Exactly solvable pieces for the spin-1/2 Heisenberg model on the dice lattice

Spins 1/2 sit on the infinite dice lattice (the dual of the tiling 3.6.3.6). Its 2D cell has three sites (A, B1, B2), and B1(1,0) is B1 shifted by (1,0) cells. Each cell's six bonds are equivalent, with J = 1: A–B1, A–B1(1,0), A–B1(0,1), A–B2, A–B2(−1,0), A–B2(0,−1).
H = Σ J Sᵢ·Sⱼ counts each bond once, with ħ = 1. Bound the ground-state energy per site, e.

Decimal bounds are rounded outwards (lower ones down, upper ones up). Gaps and percentages come from the printed numbers.

Let c be the mean of ⟨S·S⟩ over the bonds. There are 2 bonds per site, so e = 2c. An operator inequality on a small piece, averaged over its symmetry copies, constrains c in any state. Minimizing e under such constraints gives a lower bound. A piece's sites are numbered as listed, and a sum of spins shares its letter with its quantum number.

Single bonds allow −3/4 ≤ c ≤ 1/4, so e ≥ −3/2, with the optimum c = −3/4.

Stars.
(a) On the six-arm star {A, B1, B2, B1(1,0), B1(0,1), B2(−1,0), B2(0,−1)}, K = S₂+…+S₇ and T = S₁+K give S₁·K = (1/2)T(T+1) − (1/2)K(K+1) − 3/8, with minimum −2 at (K, T) = (3, 5/2) (next −3/2 at (2, 3/2), then −1 at (1, 1/2)). Its six bonds give 6c ≥ −2, which the last optimum's −9/2 violates.
By (a), e = (1/3)(6c) ≥ −2/3, now at c = −1/3.

Complete multipartite pieces.
(b) On the square {A, A(1,0), B2, B1(1,0)} (opposite corners first), K = S₁+S₂, L = S₃+S₄ and T = K+L give K·L = (1/2)T(T+1) − (1/2)L(L+1) − (1/2)K(K+1), with minimum −2 at (K, L, T) = (1, 1, 0) (next −1 at (1, 1, 1)). Its four bonds give 4c ≥ −2, which the last optimum's −4/3 satisfies.
They gain nothing, as c = −1/3 still satisfies the one inequality kept for these pieces.

Trial states give upper bounds.
Put B1 and B2 down and A up in every cell. Then 6 of 6 bonds are antiparallel, so c = −1/4 and e ≤ −1/2 = −0.5.
On each antiparallel bond, with i up and j down, now apply exp(−2iθ SˣᵢSʸⱼ), and write s = sin θ, u = cos θ. These gates commute, and a partner of spin S shortens a site's mean spin by u^(2S). Summing 2S over a site's partners gives m = 6 (A) and 3 (B1, B2). With g = uᵐ⁻¹, a gated bond's ⟨S·S⟩ is multiplied by gᵢgⱼ + s(gᵢ + gⱼ):
  c = −(1/4)u⁷ − (1/4)su² − (1/4)su⁵
At s = 0.24, c ≈ −0.311399 and e ≤ −0.6227.

Each row keeps the pieces above it, except in the last column. Gaps run from the exact fractions above to the −0.6227 of the gated state, relative to its magnitude.
pieces added | inequalities kept for these pieces (the strongest for each left side) | e ≥ | gap | e ≥ from these and single bonds
single bonds | 2 | −1.5000 | 141% | −1.5000
stars | 1 | −0.6667 | 7.1% | −0.6667
complete multipartite pieces | 1 | −0.6667 | 7.1% | −1.0000
The last column also rests on:
  for complete multipartite pieces, e = (1/2)(4c) ≥ −1

So −0.6667 ≤ e ≤ −0.6227.